Two electrons in a row of four wells, in one dimension

Two electrons (ħ = m = 1) move in the continuum on the whole line, in the potential v(x) = −2 exp(−(x + 4.5)²/0.5625) − 2 exp(−(x + 1.5)²/0.5625) − 2.5 exp(−(x − 1.5)²/0.5625) − 2 exp(−(x − 4.5)²/0.5625). They have the softened Coulomb repulsion w(r) = 0.5/√(r² + 0.0625). E is the lowest singlet, and E′ the lowest triplet.

Bounds, including those on v, orbital energies and Onsager's cost, are rounded outwards (lower ones down, upper ones up). Gaps come from the printed numbers.

Cutting the line at ±10 with Neumann conditions can only lower E, and v ≥ −0.001 outside. With one or two electrons out there, their repulsion dropped and the rest bounded as below, the energy is at least −1.352 − 0.001 = −1.353 or −2 × 0.001 = −0.002. So a lower bound for |x| < 10 holds on the whole line, up to −1.353.

Inside the cuts, orbitals 1 to 4 have energies of at least −1.352, −1.045, −0.991, −0.940. Dropping w gives E ≥ −2 × 1.352 = −2.704.

Onsager: w is positive definite, so the two electrons with countercharges 0.2, 0.3, 0.5 and 0.2 at −4.5, −1.5, 1.5 and 4.5 have energy ≥ 0, self-terms included. In place of their repulsion, v gains 0.2w(|x + 4.5|) + 0.3w(|x + 1.5|) + 0.5w(|x − 1.5|) + 0.2w(|x − 4.5|), at a cost of ½(2 + 0.2² + 0.3² + 0.5² + 0.2²)w(0) + 0.31w(3) + 0.16w(6) + 0.04w(9) ≤ 2.488. The new levels inside the cuts give E ≥ −2 × 0.715 − 2.488 = −3.918, worse than dropping w.

A preliminary trial state gives E ≤ −2.28. Bazley's inequality w ≥ P[P(w + c)⁻¹P]⁻¹P − c holds for any projection P and shift c > 0. If P keeps the orbital products with energy under the cutoff −2.28 + c, all others stay at or above −2.28, and a finite matrix gives the bound. For the orbitals (1,1) alone, ⟨w⟩ ≈ 0.948 would become 1/1.215 − 0.15 ≈ 0.673 at c = 0.15. The cutoff −2.13 keeps (1,1), (1,2), (1,3) and (1,4), where 1/(w + 0.15) ≈ [[1.215, −0.218, −0.322, 0.263], [−0.218, 3.649, 0.159, 0.613], [−0.322, 0.159, 3.040, 0.175], [0.263, 0.613, 0.175, 3.550]]. From unrounded entries and orbital energies, H becomes [[−1.976, 0.062, 0.094, −0.080], [0.062, −2.259, −0.005, −0.054], [0.094, −0.005, −2.151, −0.023], [−0.080, −0.054, −0.023, −2.142]], which gives −2.288. The best trial state's main configurations in the first eight orbitals have these uncertified weights.
orbitals | energy | in that matrix's lowest state | in the best trial state
(1,2) | −1.352 − 1.045 = −2.397 | 0.8521 | 0.8439
(1,4) | −1.352 − 0.940 = −2.292 | 0.0775 | 0.0916
(1,3) | −1.352 − 0.991 = −2.343 | 0.0407 | 0.0398
(1,1) | −2 × 1.352 = −2.704 | 0.0297 | 0.0208
(2,2) | −2 × 1.045 = −2.090 | left out | 0.0027
(2,4) | −1.045 − 0.940 = −1.985 | left out | 0.0006
(2,3) | −1.045 − 0.991 = −2.036 | left out | 0.0003
all others | – | under 0.0005 | 0.0003

Rayleigh–Ritz with walls at ±10 gives upper bounds, and gaps are relative to w's effect, 0.418.
c | cutoff | Neumann states | lower | upper | gap | time
0.15 | −2.13 | 4 | −2.2877 | −2.2824 | 1.3% | 30 ms
0.7 | −1.58 | 10 | −2.2864 | −2.2853 | 0.26% | 30 ms
1.5 | −0.78 | 26 | −2.28599 | −2.28564 | 0.084% | 30 ms
3 | 0.72 | 68 | −2.28588 | −2.28576 | 0.029% | 30 ms
10 | 7.72 | 303 | −2.285832 | −2.285817 | 0.0036% | 0.11 s
Neumann cuts at ±5 give −2.657 inside but only −2.664 outside, and walls there give −2.182. Neumann cuts at ±7 give −2.289 inside and −1.353 outside, and walls there give −2.283. Altogether −2.285832 ≤ E ≤ −2.285817.

The same method encloses the other state.
state | bound without w (inside the cuts) | main orbitals and weight | lower | upper | minus E
lowest triplet | −2.397 | (1,2), 88% | −2.2843595 | −2.2843564 | [0.0014575, 0.0014756]

Other repulsions give:
w | E | E′ − E
0.05/√(r² + 0.0625) | [−2.60979, −2.60976] | [0.22679, 0.22684]
0.125/√(r² + 0.0625) | [−2.48222, −2.48214] | [0.11747, 0.11756]
0.25/√(r² + 0.0625) | [−2.35080, −2.35074] | [0.01459, 0.01466]
0.75/√(r² + 0.0625) | [−2.23708, −2.23707] | [0.00042, 0.00044]